The spectral gap from a supersymmetric partner

(a) On the line let W = x³ + (1/2)x|x| + x/2 and H₋ = −d²/dx² + W² − W′. Bound the gap Δ above its ground state.
(b) As in (a), with W = x³ + (1/2)x|x| + x.
(c) As in (a), with W = x³ + (1/2)x|x| + 2x.

Bounds are rounded outwards (lower ones down, upper ones up). Percentages come from the rounded numbers as printed.

(a) With Q = d/dx + W, H₋ = Q†Q annihilates the normalizable exp(−∫W). QQ† has the same spectrum without that zero, so Δ is the lowest level of H = QQ† = −d²/dx² + V, with V = W² + W′. V and its ground state are even, so only x > 0 is written. For x > 0, V = x⁶ + x⁵ + 5x⁴/4 + x³/2 + 13x²/4 + x + 1/2.

As H = H₋ + 2W′ and
  2W′ − 1 = 6x² + 2x ≥ 0
the Bakry–Émery bound is Δ ≥ 1.

For real w(x), integrating ‖ψ′ + wψ‖² by parts gives H = A†A + U, with A = d/dx + w and U = V + w′ − w² (w(0) = 0 leaves no boundary term). As A†A ≥ 0, Δ ≥ inf U, and a number lies under U if the difference can be written with no negative term.

With w = ax, U = x⁶ + x⁵ + 5x⁴/4 + x³/2 + (13/4 − a²)x² + x + a + 1/2, and inf U is largest near a = 2.45. For w = 29x/12,
  w′ = 29/12 and w² = 841x²/144
  U = x⁶ + x⁵ + 5x⁴/4 + x³/2 − 373x²/144 + x + 35/12
  U − 35/12 = x⁶ + x⁵ + 5x⁴/4 + x³/2 − 373x²/144 + x = x²(x − 1/2)²(x² + 2x + 3) + 3x(x − 481/864)² + 17471x/248832 ≥ 0
so Δ ≥ 35/12 > 2.916.

With w = bx³ + ax, U = (1 − b²)x⁶ + x⁵ + (5/4 − 2ab)x⁴ + x³/2 + (−a² + 3b + 13/4)x² + x + a + 1/2, and inf U is largest near a = 2.53 and b = 0.454. For w = 7x³/15 + 38x/15,
  w′ = 7x²/5 + 38/15 and w² = 49x⁶/225 + 532x⁴/225 + 1444x²/225
  U = 176x⁶/225 + x⁵ − 1003x⁴/900 + x³/2 − 1591x²/900 + x + 91/30
  U − 151/50 = (x − 3/4)²(176x⁴/225 + 163x³/75 + 307x²/180 + 2203x/1200 + 16/675) + 5x²/1728 + 167x/57600 ≥ 0
so Δ ≥ 151/50 = 3.02.

No orthogonality is needed for an upper bound on the partner. The state ψ = e^(−a²x²/2) has ⟨xⁿ⁺²⟩/⟨xⁿ⟩ = (n + 1)/(2a²) and ⟨x⟩ = 1/(√π·a), and kinetic energy a²/2. So ⟨H⟩ = a²/2 + 15/(8a⁶) + 2/(√π·a⁵) + 15/(16a⁴) + 1/(2√π·a³) + 13/(8a²) + 1/(√π·a) + 1/2, which has a minimum near a = 1.71, and a = 5/3 gives Δ ≤ 25/18 + 2187/25000 + 486/(3125√π) + 243/2000 + 27/(250√π) + 117/200 + 3/(5√π) + 1/2 < 3.171.

So 3.020 ≤ Δ ≤ 3.171, a gap of 4.8% of Δ itself. Numerically (uncertified) Δ ≈ 3.1489. On the same scale the lower bounds 1.000, 2.916 and 3.020 miss it by 68%, 7.4% and 4.1%, and the upper by 0.70%.

(b) For x > 0, V = x⁶ + x⁵ + 9x⁴/4 + x³ + 4x² + x + 1.

As H = H₋ + 2W′ and
  2W′ − 2 = 6x² + 2x ≥ 0
the Bakry–Émery bound is Δ ≥ 2.

With w = ax, U = x⁶ + x⁵ + 9x⁴/4 + x³ + (4 − a²)x² + x + a + 1, and inf U is largest near a = 2.69. For w = 8x/3,
  w′ = 8/3 and w² = 64x²/9
  U = x⁶ + x⁵ + 9x⁴/4 + x³ − 28x²/9 + x + 11/3
  U − 11/3 = x⁶ + x⁵ + 9x⁴/4 + x³ − 28x²/9 + x = x(x − 1/2)²(x³ + 2x² + 32x/9 + 4) + 4x⁴/9 + x³/18 ≥ 0
so Δ ≥ 11/3 > 3.666.

With w = bx³ + ax, U = (1 − b²)x⁶ + x⁵ + (9/4 − 2ab)x⁴ + x³ + (−a² + 3b + 4)x² + x + a + 1, and inf U is largest near a = 2.81 and b = 0.570. For w = 3x³/5 + 14x/5,
  w′ = 9x²/5 + 14/5 and w² = 9x⁶/25 + 84x⁴/25 + 196x²/25
  U = 16x⁶/25 + x⁵ − 111x⁴/100 + x³ − 51x²/25 + x + 19/5
  U − 19/5 = x²(x − 2/3)²(16x²/25 + 139x/75 + 323/300) + (1088/675)x(x − 25/32)² + 7x/432 ≥ 0
so Δ ≥ 19/5 = 3.8.

The state ψ = e^(−a²x²/2) has ⟨xⁿ⁺²⟩/⟨xⁿ⟩ = (n + 1)/(2a²) and ⟨x⟩ = 1/(√π·a), and kinetic energy a²/2. So ⟨H⟩ = a²/2 + 15/(8a⁶) + 2/(√π·a⁵) + 27/(16a⁴) + 1/(√π·a³) + 2/a² + 1/(√π·a) + 1, which has a minimum near a = 1.79, and a = 7/4 gives Δ ≤ 49/32 + 7680/117649 + 2048/(16807√π) + 432/2401 + 64/(343√π) + 32/49 + 4/(7√π) + 1 < 3.926.

So 3.800 ≤ Δ ≤ 3.926, a gap of 3.2% of Δ itself. Numerically (uncertified) Δ ≈ 3.9072. On the same scale the lower bounds 2.000, 3.666 and 3.800 miss it by 49%, 6.2% and 2.7%, and the upper by 0.48%.

(c) For x > 0, V = x⁶ + x⁵ + 17x⁴/4 + 2x³ + 7x² + x + 2.

As H = H₋ + 2W′ and
  2W′ − 4 = 6x² + 2x ≥ 0
the Bakry–Émery bound is Δ ≥ 4.

With w = ax, U = x⁶ + x⁵ + 17x⁴/4 + 2x³ + (7 − a²)x² + x + a + 2, and inf U is largest near a = 3.33. For w = 33x/10,
  w′ = 33/10 and w² = 1089x²/100
  U = x⁶ + x⁵ + 17x⁴/4 + 2x³ − 389x²/100 + x + 53/10
  U − 53/10 = x⁶ + x⁵ + 17x⁴/4 + 2x³ − 389x²/100 + x = x⁴(x + 1/2)² + 4x²(x − 1/2)² + 6x(x − 163/400)² + 293x/80000 ≥ 0
so Δ ≥ 53/10 = 5.3.

With w = bx³ + ax, U = (1 − b²)x⁶ + x⁵ + (17/4 − 2ab)x⁴ + 2x³ + (−a² + 3b + 7)x² + x + a + 2, and inf U is largest near a = 3.47 and b = 0.742. For w = 4x³/5 + 52x/15,
  w′ = 12x²/5 + 52/15 and w² = 16x⁶/25 + 416x⁴/75 + 2704x²/225
  U = 9x⁶/25 + x⁵ − 389x⁴/300 + 2x³ − 589x²/225 + x + 82/15
  U − 82/15 = x(x − 2/3)²(9x³/25 + 37x²/25 + 31x/60 + 1904/2025) + (2209/2025)x(x − 103/141)² ≥ 0
so Δ ≥ 82/15 > 5.466.

The state ψ = e^(−a²x²/2) has ⟨xⁿ⁺²⟩/⟨xⁿ⟩ = (n + 1)/(2a²) and ⟨x⟩ = 1/(√π·a), and kinetic energy a²/2. So ⟨H⟩ = a²/2 + 15/(8a⁶) + 2/(√π·a⁵) + 51/(16a⁴) + 2/(√π·a³) + 7/(2a²) + 1/(√π·a) + 2, which has a minimum near a = 1.96, and a = 2 gives Δ ≤ 2 + 15/512 + 1/(16√π) + 51/256 + 1/(4√π) + 7/8 + 1/(2√π) + 2 < 5.562.

So 5.466 ≤ Δ ≤ 5.562, a gap of 1.7% of Δ itself. Numerically (uncertified) Δ ≈ 5.5463. On the same scale the lower bounds 4.000, 5.300 and 5.466 miss it by 28%, 4.4% and 1.4%, and the upper by 0.28%.